Three-index inequalities that P, Q and G leave violated

Example 1: dicarbon monoxide with its C1–C2 bond stretched to 1.75 Å, in 6-31G

Dicarbon monoxide (C₂O, SMILES [C]=C=O, with its heavy atoms numbered from the left), with its C1–C2 bond stretched from 1.32 to 1.75 Å. Its nuclei are fixed at these points, in Å:
C1 0 0 1.691
C2 0 0 −0.059
O 0 0 −1.223
We keep 14 electrons in 24 localized ROHF/6-31G orbitals of the triplet, and freeze 6 core electrons. Filled in Hartree–Fock: 1 = s(C1), 2 = σ(C1–C2), 3 = σ(C2–O), 4 = πx(C2–O), 5 = πy(C2–O), 6 = sp(O). Half filled: 7 = px(C1), 8 = py(C1). Empty: 9 = σ*(C1–C2), 10 = σ*(C2–O), 11 = πx*(C2–O), 12 = πy*(C2–O). Outer (empty, and beyond the valence shells): 13–16 = s, px, py, pz on C1; 17–20 = s, px, py, pz on C2; 21–24 = s, px, py, pz on O.

H is the Hamiltonian in these orbitals, defined by its integrals rounded to doubles, and E₀ is its lowest triplet energy, in this finite basis and not the continuum. Energies are in millihartree, measured from the Hartree–Fock energy, rounded to −150.34098 hartree. Hartree–Fock means the solution that our iterations reach, which need not be the lowest. Bounds are proved, rounding errors included, and other numbers are only computed. The bounds are rounded outwards, and the windows between them come from the printed numbers. A solve can stop short of its optimum, usually by under 0.1 millihartree, so two solves of the same program can differ slightly.

A lower bound L comes from a semidefinite program that writes H − L as a sum of squares, plus terms that vanish at this electron number and spin. The P, Q and G conditions supply the squares O†O in which O is a sum of terms a_p a_q (P), of terms a†_p a†_q (Q), or of terms a†_p a_q and a constant (G). The T2′ condition supplies (C + u)†(C + u) + (C + v)(C + v)†, whose three-body parts cancel. Here C is a sum of cubic terms a†_p a_q a_r, and u and v are sums of single annihilators. The T1 condition supplies C†C + CC† with C a sum of terms a_p a_q a_r. We take the state with S_z = S, and call cubic terms doublet or quartet as they change S_z by ½ or 3/2. The quartet part of T2′ has no u or v, so it is plain T2. The dual program minimizes the energy over one- and two-electron density matrices that give the vanishing terms a zero mean and no allowed square a negative one. No real state need have these relaxed density matrices. A square's mean is a quadratic form in its coefficients, so each condition says that this form's matrix has no negative eigenvalue. To write it, we normal-order the terms with respect to Hartree–Fock, and count distinct products of spin-orbital operators as orthonormal.

An upper bound comes from a trial state, for which we try two or more choices of orbitals and starting point, suggested by a rough solve with the whole T2′ doublet, and keep the most promising. Apart from the bound, we compute the state's second-order perturbation correction, from a random sample of its terms if there are too many to sum.

A selected-CI trial state of about 500,000 determinants in localized orbitals gives E₀ ≤ −291.2, and second-order perturbation theory would lower its energy by 3.3. P, Q and G give E₀ ≥ −377.4, so the window between the bounds is 86.2 wide.

We show by hand that no state has the relaxed density matrices of P, Q and G. Any C that is cubic in creators and annihilators has {C†, C} = C†C + CC† ≥ 0, and this anticommutator is at most a two-electron operator. To find short C that violate it, we take the terms that weigh most in the lowest eigenvectors of the T1 and T2 matrices, up to 900 for each spin and symmetry, and run a beam search over sums of up to four of them. Here are a few, picked for both violation and variety, with their coefficients rounded to integers. Spin orbitals are written as an orbital's number and a spin, n is a†a, and means are in thousandths. Everything is real, so ⟨{B†, A}⟩ = ⟨{A†, B}⟩.

Inequality 1 is of type T1, on 4 = πx(C2–O), 7 = px(C1) and 11 = πx*(C2–O).
Let C = a11↓ a7↓ a4↓.
{C†, C} = 1 − n4↓ − n7↓ − n11↓ + n4↓ n7↓ + n4↓ n11↓ + n7↓ n11↓
operator | trial state | relaxed
n4↓ | 963.7 | 948.7
n7↓ | 11.5 | 39.2
n11↓ | 29.7 | 49.8
n4↓ n7↓ | 5.7 | 18.3
n4↓ n11↓ | 5.8 | 13.4
n7↓ n11↓ | 0.4 | 3.2
At the relaxed density matrices:
⟨{C†, C}⟩ = 1000 − 948.7 − 39.2 − 49.8 + 18.3 + 13.4 + 3.2 = −2.8
That is negative, where the trial state gives 7.0. Imposing T1 on this triple of orbitals, with every choice of spins, raises the lower bound by less than 0.01.

Inequality 2 is of type T2, on 4 = πx(C2–O), 7 = px(C1) and 11 = πx*(C2–O).
Let A = a†7↑ a11↓ a4↓ and B = a†7↑ a7↓ a4↓.
{A†, A} = n7↑ − n4↓ n7↑ − n7↑ n11↓ + n4↓ n11↓
{B†, B} = n7↑ − n4↓ n7↑ − n7↑ n7↓ + n4↓ n7↓
{A†, B} = −n7↑ a†11↓ a7↓ + n4↓ a†11↓ a7↓
operator | trial state | relaxed
n7↑ | 965.0 | 926.7
n4↓ n7↑ | 930.9 | 900.6
n7↑ n11↓ | 28.3 | 37.1
n4↓ n11↓ | 5.8 | 13.4
n7↑ a†11↓ a7↓ | 10.1 | 22.4
n4↓ a†11↓ a7↓ | 0.1 | 7.5
n7↑ n7↓ | 9.4 | 19.5
n4↓ n7↓ | 5.7 | 18.3
At the relaxed density matrices:
⟨{A†, A}⟩ = 926.7 − 900.6 − 37.1 + 13.4 = 2.4
⟨{B†, B}⟩ = 926.7 − 900.6 − 19.5 + 18.3 = 24.9
⟨{A†, B}⟩ = −22.4 + 7.5 = −14.9
Take C = 2A + B. Then ⟨{C†, C}⟩ = 4·2.4 + 24.9 − 4·14.9 = −25.1.
That is negative, where the trial state gives 36.8. Imposing T2′ on these triples of orbitals, with every choice of spins and any u and v, raises the lower bound by less than 0.01.

Inequality 3 is of type T2, on 1 = s(C1), 7 = px(C1) and 11 = πx*(C2–O).
Let A = a†1↑ a7↑ a1↓ and B = a†1↑ a11↑ a1↓.
{A†, A} = n1↑ − n1↑ n7↑ − n1↑ n1↓ + n1↓ n7↑
{B†, B} = n1↑ − n1↑ n11↑ − n1↑ n1↓ + n1↓ n11↑
{A†, B} = −n1↑ a†7↑ a11↑ + n1↓ a†7↑ a11↑
operator | trial state | relaxed
n1↑ | 978.8 | 962.0
n1↑ n7↑ | 945.5 | 905.9
n1↑ n1↓ | 966.0 | 909.6
n1↓ n7↑ | 940.5 | 852.5
n1↑ a†7↑ a11↑ | 86.2 | 91.7
n1↓ a†7↑ a11↑ | 85.7 | 105.6
n1↑ n11↑ | 52.7 | 76.4
n1↓ n11↑ | 52.0 | 75.4
At the relaxed density matrices:
⟨{A†, A}⟩ = 962.0 − 905.9 − 909.6 + 852.5 = −1.0
⟨{B†, B}⟩ = 962.0 − 76.4 − 909.6 + 75.4 = 51.4
⟨{A†, B}⟩ = −91.7 + 105.6 = 13.9
Take C = 3A − B. Then ⟨{C†, C}⟩ = −9·1.0 + 51.4 − 6·13.9 = −41.0.
That is negative, where the trial state gives 85.3. Imposing T2′ on these triples of orbitals, with every choice of spins and any u and v, raises the lower bound by 0.04.

Inequality 4 is of type T1, on 2 = σ(C1–C2), 4 = πx(C2–O), 7 = px(C1) and 11 = πx*(C2–O).
Let A = a11↓ a4↓ a11↑, B = a7↓ a4↓ a11↑ and D = a4↓ a2↓ a2↑.
{A†, A} = 1 − n11↑ − n4↓ − n11↓ + n4↓ n11↑ + n11↑ n11↓ + n4↓ n11↓
{B†, B} = 1 − n11↑ − n4↓ − n7↓ + n4↓ n11↑ + n7↓ n11↑ + n4↓ n7↓
{D†, D} = 1 − n2↑ − n2↓ − n4↓ + n2↑ n2↓ + n2↑ n4↓ + n2↓ n4↓
{A†, B} = −a†11↓ a7↓ + n11↑ a†11↓ a7↓ + n4↓ a†11↓ a7↓
{A†, D} = −a†11↑ a†11↓ a2↓ a2↑
{B†, D} = −a†11↑ a†7↓ a2↓ a2↑
operator | trial state | relaxed
n11↑ | 58.03 | 94.59
n4↓ | 963.69 | 948.72
n11↓ | 29.70 | 49.76
n4↓ n11↑ | 43.93 | 59.96
n11↑ n11↓ | 13.20 | 24.37
n4↓ n11↓ | 5.79 | 13.41
a†11↓ a7↓ | 10.36 | 22.15
n11↑ a†11↓ a7↓ | 3.94 | 5.92
n4↓ a†11↓ a7↓ | 0.11 | 7.46
a†11↑ a†11↓ a2↓ a2↑ | −40.72 | −69.11
n7↓ | 11.47 | 39.23
n7↓ n11↑ | 5.83 | 21.72
n4↓ n7↓ | 5.74 | 18.35
a†11↑ a†7↓ a2↓ a2↑ | −14.80 | −39.07
n2↑ | 969.54 | 954.55
n2↓ | 966.95 | 938.48
n2↑ n2↓ | 947.04 | 920.33
n2↑ n4↓ | 935.92 | 922.48
n2↓ n4↓ | 932.33 | 912.41
At the relaxed density matrices:
⟨{A†, A}⟩ = 1000 − 94.59 − 948.72 − 49.76 + 59.96 + 24.37 + 13.41 = 4.67
⟨{B†, B}⟩ = 1000 − 94.59 − 948.72 − 39.23 + 59.96 + 21.72 + 18.35 = 17.49
⟨{D†, D}⟩ = 1000 − 954.55 − 938.48 − 948.72 + 920.33 + 922.48 + 912.41 = 913.47
⟨{A†, B}⟩ = −22.15 + 5.92 + 7.46 = −8.77
⟨{A†, D}⟩ = 69.11
⟨{B†, D}⟩ = 39.07
Take C = 8A + 4B − D. Then ⟨{C†, C}⟩ = 64·4.67 + 16·17.49 + 913.47 − 64·8.77 − 16·69.11 − 8·39.07 = −487.41.
That is negative, where the trial state gives 834.31. Imposing T1 on these triples of orbitals, with every choice of spins, raises the lower bound by 0.04.

Inequality 5 is of type T2, on 2 = σ(C1–C2), 5 = πy(C2–O), 8 = py(C1), 9 = σ*(C1–C2) and 12 = πy*(C2–O).
Let A = a†8↑ a12↓ a5↓, B = a†8↑ a8↓ a5↓ and D = a†9↑ a5↓ a2↓.
{A†, A} = n8↑ − n5↓ n8↑ − n8↑ n12↓ + n5↓ n12↓
{B†, B} = n8↑ − n5↓ n8↑ − n8↑ n8↓ + n5↓ n8↓
{D†, D} = n9↑ − n2↓ n9↑ − n5↓ n9↑ + n2↓ n5↓
{A†, B} = −n8↑ a†12↓ a8↓ + n5↓ a†12↓ a8↓
{A†, D} = a†9↑ a†12↓ a2↓ a8↑
{B†, D} = a†9↑ a†8↓ a2↓ a8↑
operator | trial state | relaxed
n8↑ | 965.00 | 926.65
n5↓ n8↑ | 930.88 | 900.58
n8↑ n12↓ | 28.29 | 37.07
n5↓ n12↓ | 5.79 | 13.41
n8↑ a†12↓ a8↓ | 10.12 | 22.43
n5↓ a†12↓ a8↓ | 0.11 | 7.46
a†9↑ a†12↓ a2↓ a8↑ | 16.40 | 60.07
n8↑ n8↓ | 9.44 | 19.49
n5↓ n8↓ | 5.74 | 18.35
a†9↑ a†8↓ a2↓ a8↑ | −10.38 | −22.31
n9↑ | 32.58 | 60.23
n2↓ n9↑ | 25.25 | 30.03
n5↓ n9↑ | 30.37 | 38.06
n2↓ n5↓ | 932.33 | 912.41
At the relaxed density matrices:
⟨{A†, A}⟩ = 926.65 − 900.58 − 37.07 + 13.41 = 2.41
⟨{B†, B}⟩ = 926.65 − 900.58 − 19.49 + 18.35 = 24.93
⟨{D†, D}⟩ = 60.23 − 30.03 − 38.06 + 912.41 = 904.55
⟨{A†, B}⟩ = −22.43 + 7.46 = −14.97
⟨{A†, D}⟩ = 60.07
⟨{B†, D}⟩ = −22.31
Take C = 15A + 6B − D. Then ⟨{C†, C}⟩ = 225·2.41 + 36·24.93 + 904.55 − 180·14.97 − 30·60.07 + 12·22.31 = −1884.70.
That is negative, where the trial state gives 2449.67. Imposing T2′ on these triples of orbitals, with every choice of spins and any u and v, raises the lower bound by 0.02.

Inequality 6 is of type T1, on 1 = s(C1), 2 = σ(C1–C2), 5 = πy(C2–O), 8 = py(C1) and 12 = πy*(C2–O).
Let A = a12↓ a5↓ a12↑, B = a8↓ a5↓ a12↑, D = a5↓ a2↓ a2↑ and F = a5↓ a2↓ a1↑.
{A†, A} = 1 − n12↑ − n5↓ − n12↓ + n5↓ n12↑ + n12↑ n12↓ + n5↓ n12↓
{B†, B} = 1 − n12↑ − n5↓ − n8↓ + n5↓ n12↑ + n8↓ n12↑ + n5↓ n8↓
{D†, D} = 1 − n2↑ − n2↓ − n5↓ + n2↑ n2↓ + n2↑ n5↓ + n2↓ n5↓
{F†, F} = 1 − n1↑ − n2↓ − n5↓ + n1↑ n2↓ + n1↑ n5↓ + n2↓ n5↓
{A†, B} = −a†12↓ a8↓ + n12↑ a†12↓ a8↓ + n5↓ a†12↓ a8↓
{A†, D} = −a†12↑ a†12↓ a2↓ a2↑
{A†, F} = −a†12↑ a†12↓ a2↓ a1↑
{B†, D} = −a†12↑ a†8↓ a2↓ a2↑
{B†, F} = −a†12↑ a†8↓ a2↓ a1↑
{D†, F} = −a†2↑ a1↑ + n2↓ a†2↑ a1↑ + n5↓ a†2↑ a1↑
operator | trial state | relaxed
n12↑ | 58.03 | 94.59
n5↓ | 963.69 | 948.72
n12↓ | 29.70 | 49.76
n5↓ n12↑ | 43.93 | 59.96
n12↑ n12↓ | 13.20 | 24.37
n5↓ n12↓ | 5.79 | 13.41
a†12↓ a8↓ | 10.36 | 22.15
n12↑ a†12↓ a8↓ | 3.94 | 5.92
n5↓ a†12↓ a8↓ | 0.11 | 7.46
a†12↑ a†12↓ a2↓ a2↑ | −40.72 | −69.11
a†12↑ a†12↓ a2↓ a1↑ | 12.49 | 30.29
n8↓ | 11.47 | 39.23
n8↓ n12↑ | 5.83 | 21.72
n5↓ n8↓ | 5.74 | 18.35
a†12↑ a†8↓ a2↓ a2↑ | −14.80 | −39.07
a†12↑ a†8↓ a2↓ a1↑ | 3.47 | 22.84
n2↑ | 969.54 | 954.55
n2↓ | 966.95 | 938.48
n2↑ n2↓ | 947.04 | 920.33
n2↑ n5↓ | 935.92 | 922.48
n2↓ n5↓ | 932.33 | 912.41
a†2↑ a1↑ | 10.99 | 15.06
n2↓ a†2↑ a1↑ | 8.23 | 8.72
n5↓ a†2↑ a1↑ | 10.19 | 9.74
n1↑ | 978.83 | 962.01
n1↑ n2↓ | 947.90 | 915.39
n1↑ n5↓ | 943.33 | 924.65
At the relaxed density matrices:
⟨{A†, A}⟩ = 1000 − 94.59 − 948.72 − 49.76 + 59.96 + 24.37 + 13.41 = 4.67
⟨{B†, B}⟩ = 1000 − 94.59 − 948.72 − 39.23 + 59.96 + 21.72 + 18.35 = 17.49
⟨{D†, D}⟩ = 1000 − 954.55 − 938.48 − 948.72 + 920.33 + 922.48 + 912.41 = 913.47
⟨{F†, F}⟩ = 1000 − 962.01 − 938.48 − 948.72 + 915.39 + 924.65 + 912.41 = 903.24
⟨{A†, B}⟩ = −22.15 + 5.92 + 7.46 = −8.77
⟨{A†, D}⟩ = 69.11
⟨{A†, F}⟩ = −30.29
⟨{B†, D}⟩ = 39.07
⟨{B†, F}⟩ = −22.84
⟨{D†, F}⟩ = −15.06 + 8.72 + 9.74 = 3.40
Take C = 15A + 8B − D + F. Then ⟨{C†, C}⟩ = 225·4.67 + 64·17.49 + 913.47 + 903.24 − 240·8.77 − 30·69.11 − 30·30.29 − 16·39.07 − 16·22.84 − 2·3.40 = −2097.34.
That is negative, where the trial state gives 2426.66. Imposing T1 on these triples of orbitals, with every choice of spins, raises the lower bound by 0.07.

Now we try longer operators. For each condition below we find the lowest eigenvector of its whole matrix at the relaxed density matrices of P, Q and G. We rank its cubic terms by their squared coefficient times their diagonal element's height above that eigenvalue. We take the highest, with every choice of spins on the same orbitals, and impose the condition on those alone, with any u and v for T2′. The eigenvalues are those of that smaller matrix, in thousandths. A negative eigenvalue is a violation, and any above −0.05 is shown as 0.

T1 quartet:
cubic terms | lowest eigenvalue | fifth | E₀ ≥ | gain
20 | −8.0 | 0 | −377.2 | 0.2
60 | −9.2 | 0 | −377.2 | 0.2
200 | −9.9 | −2.3 | −376.9 | 0.5
4048 (all) | −10.0 | −5.9 | −374.2 | 3.2

T2 quartet:
cubic terms | lowest eigenvalue | fifth | E₀ ≥ | gain
20 | −16.1 | 0 | −377.2 | 0.2
60 | −19.0 | 0 | −377.0 | 0.4
200 | −21.1 | −3.5 | −376.7 | 0.7
600 | −22.0 | −8.8 | −375.5 | 1.9
13248 (all) | −22.2 | −20.9 | −356.4 | 21.0

T2′ doublet:
cubic terms | lowest eigenvalue | fifth | E₀ ≥ | gain
36 | −9.5 | 0 | −377.2 | 0.2
108 | −30.5 | 0 | −374.6 | 2.8
406 | −47.6 | −13.9 | −369.0 | 8.4
1128 | −57.0 | −24.0 | −361.2 | 16.2
3466 | −62.2 | −31.0 | −344.6 | 32.8
8690 | −63.4 | −35.1 | −317.7 | 59.7
40896 (all) | −63.5 | −47.6 | −298.5 | 78.9

Example 2: CuO₂⁻ with its Cu–O2 and Cu–O3 bonds stretched to 2.30 Å (triplet), in 6-31G

The definitions and methods carry over from above, with every symbol now referring to this example.

CuO₂⁻, linear at the metal, with its Cu–O2 and Cu–O3 bonds stretched from 1.62 to 2.30 Å. Its nuclei are fixed at these points, in Å:
Cu 0 0 0
O2 0 0 2.3
O3 0 0 −2.3
We keep 24 electrons in 34 localized ROHF/6-31G orbitals of the triplet, and freeze 22 core electrons. Filled in Hartree–Fock: 1 = dπ(Cu), 2 = dπ′(Cu), 3 = dxy(Cu), 4 = dx²−y²(Cu), 5 = dz²(Cu), 6 = s(O2), 7 = pz(O2), 8 = p(O2), 9 = s(O3), 10 = pz(O3), 11 = p(O3). Half filled: 12 = p′(O2), 13 = p′(O3). Empty: 14 = s(Cu). Outer (empty, and beyond the valence shells): 15–26 = s, px, py, pz, px′, py′, pz′, dxy, dyz, dz², dxz, dx²−y² on Cu; 27–30 = s, px, py, pz on O2; 31–34 = s, px, py, pz on O3.

Energies are in millihartree, measured from the Hartree–Fock energy, rounded to −1788.21647 hartree.

A selected-CI trial state of about 1 million determinants in natural orbitals gives E₀ ≤ −404.7, and second-order perturbation theory would lower its energy by 27.9. P, Q and G give E₀ ≥ −574.2, so the window between the bounds is 169.5 wide.

Inequality 1 is of type T2, on 9 = s(O3) and 10 = pz(O3).
Let C = a†9↑ a10↓ a9↓.
{C†, C} = n9↑ − n9↑ n9↓ − n9↑ n10↓ + n9↓ n10↓
operator | trial state | relaxed
n9↑ | 995.26 | 989.66
n9↑ n9↓ | 990.38 | 987.63
n9↑ n10↓ | 959.57 | 864.79
n9↓ n10↓ | 957.00 | 861.54
At the relaxed density matrices:
⟨{C†, C}⟩ = 989.66 − 987.63 − 864.79 + 861.54 = −1.22
That is negative, where the trial state gives 2.31. Imposing T2′ on this triple of orbitals, with every choice of spins and any u and v, raises the lower bound by 0.05.

Inequality 2 is of type T1, on 10 = pz(O3), 14 = s(Cu), 18 = outer pz(Cu) and 34 = outer pz(O3).
Let A = a34↑ a14↑ a10↑ and B = a18↑ a14↑ a10↑.
{A†, A} = 1 − n10↑ − n14↑ − n34↑ + n10↑ n14↑ + n10↑ n34↑ + n14↑ n34↑
{B†, B} = 1 − n10↑ − n14↑ − n18↑ + n10↑ n14↑ + n10↑ n18↑ + n14↑ n18↑
{A†, B} = −a†34↑ a18↑ + n10↑ a†34↑ a18↑ + n14↑ a†34↑ a18↑
operator | trial state | relaxed
n10↑ | 974.4 | 914.9
n14↑ | 95.3 | 303.4
n34↑ | 7.0 | 10.3
n10↑ n14↑ | 79.4 | 226.4
n10↑ n34↑ | 1.1 | 1.0
n14↑ n34↑ | 0.6 | 1.6
a†34↑ a18↑ | −3.7 | −5.9
n10↑ a†34↑ a18↑ | −0.9 | −0.9
n14↑ a†34↑ a18↑ | −0.3 | −0.6
n18↑ | 6.6 | 17.1
n10↑ n18↑ | 4.2 | 6.8
n14↑ n18↑ | 0.6 | 2.9
At the relaxed density matrices:
⟨{A†, A}⟩ = 1000 − 914.9 − 303.4 − 10.3 + 226.4 + 1.0 + 1.6 = 0.4
⟨{B†, B}⟩ = 1000 − 914.9 − 303.4 − 17.1 + 226.4 + 6.8 + 2.9 = 0.7
⟨{A†, B}⟩ = 5.9 − 0.9 − 0.6 = 4.4
Take C = A − B. Then ⟨{C†, C}⟩ = 0.4 + 0.7 − 2·4.4 = −7.7.
That is negative, where the trial state gives 7.3. Imposing T1 on these triples of orbitals, with every choice of spins, raises the lower bound by 0.01.

Inequality 3 is of type T1, on 12 = p′(O2), 28 = outer px(O2) and 29 = outer py(O2).
Let A = a29↑ a12↑ a12↓ and B = a28↑ a12↑ a12↓.
{A†, A} = 1 − n12↑ − n29↑ − n12↓ + n12↑ n29↑ + n12↑ n12↓ + n12↓ n29↑
{B†, B} = 1 − n12↑ − n28↑ − n12↓ + n12↑ n28↑ + n12↑ n12↓ + n12↓ n28↑
{A†, B} = −a†29↑ a28↑ + n12↑ a†29↑ a28↑ + n12↓ a†29↑ a28↑
operator | trial state | relaxed
n12↑ | 985.37 | 932.78
n29↑ | 7.62 | 12.19
n12↓ | 497.92 | 591.55
n12↑ n29↑ | 3.81 | 5.18
n12↑ n12↓ | 489.24 | 529.34
n12↓ n29↑ | 2.86 | 6.96
a†29↑ a28↑ | −0.35 | −0.40
n12↑ a†29↑ a28↑ | −3.13 | −4.76
n12↓ a†29↑ a28↑ | −0.30 | −1.70
n28↑ | 7.63 | 12.20
n12↑ n28↑ | 3.79 | 5.29
n12↓ n28↑ | 2.86 | 7.00
At the relaxed density matrices:
⟨{A†, A}⟩ = 1000 − 932.78 − 12.19 − 591.55 + 5.18 + 529.34 + 6.96 = 4.96
⟨{B†, B}⟩ = 1000 − 932.78 − 12.20 − 591.55 + 5.29 + 529.34 + 7.00 = 5.10
⟨{A†, B}⟩ = 0.40 − 4.76 − 1.70 = −6.06
Take C = A + B. Then ⟨{C†, C}⟩ = 4.96 + 5.10 − 2·6.06 = −2.06.
That is negative, where the trial state gives 3.81. Imposing T1 on these triples of orbitals, with every choice of spins, raises the lower bound by less than 0.01.

Inequality 4 is of type T1, on 7 = pz(O2), 14 = s(Cu), 15 = outer s(Cu), 18 = outer pz(Cu) and 30 = outer pz(O2).
Let A = a18↑ a14↑ a7↑, B = a30↑ a14↑ a7↑ and D = a15↑ a14↑ a7↑.
{A†, A} = 1 − n7↑ − n14↑ − n18↑ + n7↑ n14↑ + n7↑ n18↑ + n14↑ n18↑
{B†, B} = 1 − n7↑ − n14↑ − n30↑ + n7↑ n14↑ + n7↑ n30↑ + n14↑ n30↑
{D†, D} = 1 − n7↑ − n14↑ − n15↑ + n7↑ n14↑ + n7↑ n15↑ + n14↑ n15↑
{A†, B} = −a†18↑ a30↑ + n7↑ a†18↑ a30↑ + n14↑ a†18↑ a30↑
{A†, D} = −a†18↑ a15↑ + n7↑ a†18↑ a15↑ + n14↑ a†18↑ a15↑
{B†, D} = −a†30↑ a15↑ + n7↑ a†30↑ a15↑ + n14↑ a†30↑ a15↑
operator | trial state | relaxed
n7↑ | 974.3 | 914.9
n14↑ | 95.3 | 303.4
n18↑ | 6.6 | 17.1
n7↑ n14↑ | 79.3 | 226.4
n7↑ n18↑ | 4.2 | 6.8
n14↑ n18↑ | 0.6 | 2.9
a†18↑ a30↑ | −3.7 | −5.9
n7↑ a†18↑ a30↑ | −0.9 | −0.9
n14↑ a†18↑ a30↑ | −0.3 | −0.6
a†18↑ a15↑ | 0.0 | 0.0
n7↑ a†18↑ a15↑ | 1.0 | 2.9
n14↑ a†18↑ a15↑ | 0.0 | 0.0
n30↑ | 7.0 | 10.3
n7↑ n30↑ | 1.1 | 1.0
n14↑ n30↑ | 0.6 | 1.6
a†30↑ a15↑ | 1.4 | 1.9
n7↑ a†30↑ a15↑ | 0.5 | 0.5
n14↑ a†30↑ a15↑ | 0.2 | −0.4
n15↑ | 3.7 | 11.7
n7↑ n15↑ | 2.8 | 6.6
n14↑ n15↑ | 1.0 | 2.4
At the relaxed density matrices:
⟨{A†, A}⟩ = 1000 − 914.9 − 303.4 − 17.1 + 226.4 + 6.8 + 2.9 = 0.7
⟨{B†, B}⟩ = 1000 − 914.9 − 303.4 − 10.3 + 226.4 + 1.0 + 1.6 = 0.4
⟨{D†, D}⟩ = 1000 − 914.9 − 303.4 − 11.7 + 226.4 + 6.6 + 2.4 = 5.4
⟨{A†, B}⟩ = 5.9 − 0.9 − 0.6 = 4.4
⟨{A†, D}⟩ = 0.0 + 2.9 + 0.0 = 2.9
⟨{B†, D}⟩ = −1.9 + 0.5 − 0.4 = −1.8
Take C = 2A − 2B − D. Then ⟨{C†, C}⟩ = 4·0.7 + 4·0.4 + 5.4 − 8·4.4 − 4·2.9 − 4·1.8 = −44.2.
That is negative, where the trial state gives 32.2. Imposing T1 on these triples of orbitals, with every choice of spins, raises the lower bound by 0.02.

Inequality 5 is of type T2, on 9 = s(O3), 10 = pz(O3), 18 = outer pz(Cu), 31 = outer s(O3) and 34 = outer pz(O3).
Let A = a†9↓ a10↑ a9↑, B = a†31↓ a34↑ a9↑ and D = a†10↓ a18↑ a9↑.
{A†, A} = n9↓ + n9↑ n10↑ − n9↑ n9↓ − n9↓ n10↑
{B†, B} = n31↓ + n9↑ n34↑ − n9↑ n31↓ − n31↓ n34↑
{D†, D} = n10↓ + n9↑ n18↑ − n9↑ n10↓ − n10↓ n18↑
{A†, B} = −a†10↑ a†31↓ a9↓ a34↑
{A†, D} = −a†10↑ a†10↓ a9↓ a18↑
{B†, D} = −a†34↑ a†10↓ a31↓ a18↑
operator | trial state | relaxed
n9↓ | 993.81 | 989.47
n9↑ n10↑ | 969.95 | 908.37
n9↑ n9↓ | 990.38 | 987.63
n9↓ n10↑ | 969.61 | 911.07
a†10↑ a†31↓ a9↓ a34↑ | 2.45 | 3.08
a†10↑ a†10↓ a9↓ a18↑ | −0.52 | −1.29
n31↓ | 4.34 | 8.37
n9↑ n34↑ | 6.50 | 7.32
n9↑ n31↓ | 3.52 | 3.80
n31↓ n34↑ | 0.68 | 2.63
a†34↑ a†10↓ a31↓ a18↑ | −0.06 | −0.41
n10↓ | 962.85 | 869.03
n9↑ n18↑ | 6.32 | 13.82
n9↑ n10↓ | 959.57 | 864.79
n10↓ n18↑ | 4.68 | 8.05
At the relaxed density matrices:
⟨{A†, A}⟩ = 989.47 + 908.37 − 987.63 − 911.07 = −0.86
⟨{B†, B}⟩ = 8.37 + 7.32 − 3.80 − 2.63 = 9.26
⟨{D†, D}⟩ = 869.03 + 13.82 − 864.79 − 8.05 = 10.01
⟨{A†, B}⟩ = −3.08
⟨{A†, D}⟩ = 1.29
⟨{B†, D}⟩ = 0.41
Take C = 5A + B − D. Then ⟨{C†, C}⟩ = −25·0.86 + 9.26 + 10.01 − 10·3.08 − 10·1.29 − 2·0.41 = −46.75.
That is negative, where the trial state gives 75.99. Imposing T2′ on these triples of orbitals, with every choice of spins and any u and v, raises the lower bound by 0.27.

Inequality 6 is of type T1, on 11 = p(O3), 13 = p′(O3), 32 = outer px(O3) and 33 = outer py(O3).
Let A = a33↑ a13↑ a13↓, B = a32↑ a11↑ a13↓, D = a33↑ a11↑ a11↓ and F = a32↑ a13↑ a11↓.
{A†, A} = 1 − n13↑ − n33↑ − n13↓ + n13↑ n33↑ + n13↑ n13↓ + n13↓ n33↑
{B†, B} = 1 − n11↑ − n32↑ − n13↓ + n11↑ n32↑ + n11↑ n13↓ + n13↓ n32↑
{D†, D} = 1 − n11↑ − n33↑ − n11↓ + n11↑ n33↑ + n11↑ n11↓ + n11↓ n33↑
{F†, F} = 1 − n13↑ − n32↑ − n11↓ + n13↑ n32↑ + n11↓ n13↑ + n11↓ n32↑
{A†, B} = a†13↑ a†33↑ a32↑ a11↑
{A†, D} = a†13↑ a†13↓ a11↓ a11↑
{A†, F} = a†33↑ a†13↓ a11↓ a32↑
{B†, D} = a†32↑ a†13↓ a11↓ a33↑
{B†, F} = a†11↑ a†13↓ a11↓ a13↑
{D†, F} = a†11↑ a†33↑ a32↑ a13↑
operator | trial state | relaxed
n13↑ | 985.4 | 932.8
n33↑ | 7.6 | 12.2
n13↓ | 500.9 | 591.5
n13↑ n33↑ | 3.8 | 5.2
n13↑ n13↓ | 492.3 | 529.3
n13↓ n33↑ | 2.9 | 7.0
a†13↑ a†33↑ a32↑ a11↑ | 2.6 | 4.7
a†13↑ a†13↓ a11↓ a11↑ | 0.0 | 1.5
a†33↑ a†13↓ a11↓ a32↑ | 0.2 | 2.3
n11↑ | 987.2 | 937.2
n32↑ | 7.6 | 12.2
n11↑ n32↑ | 3.5 | 4.8
n11↑ n13↓ | 495.0 | 538.2
n13↓ n32↑ | 2.9 | 7.0
a†32↑ a†13↓ a11↓ a33↑ | −0.2 | −2.3
a†11↑ a†13↓ a11↓ a13↑ | −1.3 | −6.0
n11↓ | 511.0 | 604.7
n11↑ n33↑ | 3.5 | 4.9
n11↑ n11↓ | 504.7 | 548.6
n11↓ n33↑ | 2.6 | 6.6
a†11↑ a†33↑ a32↑ a13↑ | −2.6 | −4.8
n13↑ n32↑ | 3.8 | 5.3
n11↓ n13↑ | 504.6 | 548.9
n11↓ n32↑ | 2.6 | 6.6
At the relaxed density matrices:
⟨{A†, A}⟩ = 1000 − 932.8 − 12.2 − 591.5 + 5.2 + 529.3 + 7.0 = 5.0
⟨{B†, B}⟩ = 1000 − 937.2 − 12.2 − 591.5 + 4.8 + 538.2 + 7.0 = 9.1
⟨{D†, D}⟩ = 1000 − 937.2 − 12.2 − 604.7 + 4.9 + 548.6 + 6.6 = 6.0
⟨{F†, F}⟩ = 1000 − 932.8 − 12.2 − 604.7 + 5.3 + 548.9 + 6.6 = 11.1
⟨{A†, B}⟩ = 4.7
⟨{A†, D}⟩ = 1.5
⟨{A†, F}⟩ = 2.3
⟨{B†, D}⟩ = −2.3
⟨{B†, F}⟩ = −6.0
⟨{D†, F}⟩ = −4.8
Take C = A − B − D − F. Then ⟨{C†, C}⟩ = 5.0 + 9.1 + 6.0 + 11.1 − 2·4.7 − 2·1.5 − 2·2.3 − 2·2.3 − 2·6.0 − 2·4.8 = −12.0.
That is negative, where the trial state gives 9.0. Imposing T1 on these triples of orbitals, with every choice of spins, raises the lower bound by 0.13.

Now we try longer operators.

T1 doublet:
cubic terms | lowest eigenvalue | fifth | E₀ ≥ | gain
52 | 0 | 0 | −574.2 | 0.0
132 | −1.2 | 0 | −574.2 | 0.0
398 | −9.2 | 0 | −574.2 | 0.0
1178 | −15.4 | −4.0 | −574.0 | 0.2
3452 | −18.7 | −8.6 | −572.1 | 2.1
8960 | −19.6 | −10.6 | −566.6 | 7.6
38148 (all) | −19.6 | −14.9 | −554.6 | 19.6

T2 quartet:
cubic terms | lowest eigenvalue | fifth | E₀ ≥ | gain
20 | 0 | 0 | −574.2 | 0.0
60 | 0 | 0 | −574.2 | 0.0
200 | −9.3 | 0 | −574.2 | 0.0
600 | −18.9 | −2.2 | −574.2 | 0.0
2000 | −23.6 | −10.3 | −573.8 | 0.4
6000 | −25.0 | −16.0 | −571.9 | 2.3
38148 (all) | −25.2 | −21.1 | −557.3 | 16.9

T2′ doublet:
cubic terms | lowest eigenvalue | fifth | E₀ ≥ | gain
52 | 0 | 0 | −574.2 | 0.0
160 | −21.1 | 0 | −574.2 | 0.0
428 | −60.5 | −10.6 | −573.5 | 0.7
1128 | −85.6 | −27.3 | −571.5 | 2.7
3940 | −102.4 | −45.9 | −566.3 | 7.9
10616 | −110.3 | −60.9 | −546.5 | 27.7
116756 (all) | −113.3 | −83.8 | −457.8 | 116.4